7 repelling beads joined by 11 springs

Classical beads a to g move in a plane. Each of the springs ab, ae, af, bc, bg, cd, cf, de, df, ef, fg has the energy r²/2, and each of the 21 pairs of beads adds −ln r, r being their distance. Springs can cross. Enclose the lowest energy E₀.

Bounds are rounded outwards (lower ones down, upper ones up), the best c down, and energies in other dimensions up. Unless stated otherwise, gaps come from the printed bounds, and shares of the gap are rounded so that they add up.

For any w > 0, −ln r ≥ m(w) − wr²/2 with m = (1 + ln w)/2, and equality at w = 1/r². Giving each pair a weight w leaves Σ m(w) plus a quadratic form in the positions, with the matrix Ω = L − L(w), where L is the springs' graph Laplacian and L(w) that of the weights. So Ω ⪰ 0 proves E₀ ≥ Σ m(w).

Equal weights. The degrees are 3, 3, 3, 3, 3, 5, 2, and det(λ − L) = λ(λ² − 6λ + 7)(λ² − 7λ + 11)(λ² − 9λ + 17). Its lowest nonzero root, 1.5858, must cover the eigenvalue 7w of L(w), so w = 0.2265 (rounded down) and E₀ ≥ −5.10.

Paths. There are 11, 10 pairs at graph distances D = 1, 2. Try w = c/D². By Cauchy–Schwarz a pair's r² is at most D times the sum of r² along a shortest path, so it loads each spring there by c/D, shared equally among such paths. The loads, divided by c, are
fg: 1 + (10/3)/2 = 2.6667
ab bc: 1 + (7/3)/2 = 2.1667
af cf: 1 + (11/6)/2 = 1.9167
ae cd df ef: 1 + (3/2)/2 = 1.75
bg: 1 + (4/3)/2 = 1.6667
de: 1 + 1/2 = 1.5
Loads up to 1 keep Ω ⪰ 0, so c ≈ 0.3750. The unrounded c gives m ≈ 0.0096, −0.6836 and E₀ ≥ −6.74. Testing Ω directly allows c = 0.5395, for −2.92.

Free weights. E is convex in the Gram matrix of the beads, so its minimum in 6 dimensions is easy to find, and its unrounded distances give the best w, here rounded down.
pairs | D | r | w | m | r in 2D
ab bc | 1 | 1.567 | 0.407 | 0.0505 | 1.49–1.70
ae cd | 1 | 1.365 | 0.536 | 0.1882 | 1.33
af cf | 1 | 1.205 | 0.688 | 0.3130 | 1.01–1.20
bg | 1 | 1.184 | 0.713 | 0.3309 | 0.93
de | 1 | 1.268 | 0.621 | 0.2618 | 1.28
df ef | 1 | 1.259 | 0.63 | 0.2690 | 1.25–1.29
fg | 1 | 1.810 | 0.305 | −0.0937 | 2.04
ac | 2 | 2.023 | 0.244 | −0.2053 | 2.18
ad ce | 2 | 2.105 | 0.225 | −0.2458 | 2.10–2.17
ag cg | 2 | 2.129 | 0.22 | −0.2571 | 1.95–2.42
bd be | 2 | 2.574 | 0.15 | −0.4486 | 2.44–2.56
bf | 2 | 1.567 | 0.407 | 0.0505 | 1.34
dg eg | 2 | 2.967 | 0.113 | −0.5902 | 3.12–3.27
Ω has the diagonal 0.68, 0.766, 0.68, 0.725, 0.725, 1.652, 0.316, and exact elimination finds only the positive pivots 0.680, 0.249, 0.01, 0.147, 0.03, 0.008. So E₀ ≥ −1.10. Weights of 14 digits (<0.01 s) give −1.08, and with the best of 150 descents in 2D,
−1.08 ≤ E₀ ≤ −0.85.

Relative to the spring energy, which the virial theorem fixes at 10.5, the gap is 40% with equal weights, 56% with paths, 20% with the best c and 2.2% with free weights. The relaxed optimum spans 3 dimensions (numerically), with Σx² = 7.10, 2.85, 0.949 along its principal axes. The trial has Σx² = 7.98, 3.35. Of the gap, from unrounded values, 19.8% is the quadratic form Ω, and the tangents lose 80.2%, led by the rows of bg (23.1%), af (13.0%) and ag (11.4%). The best energies found in 1D (2.09) and in 3D (−1.07) obey the same bound.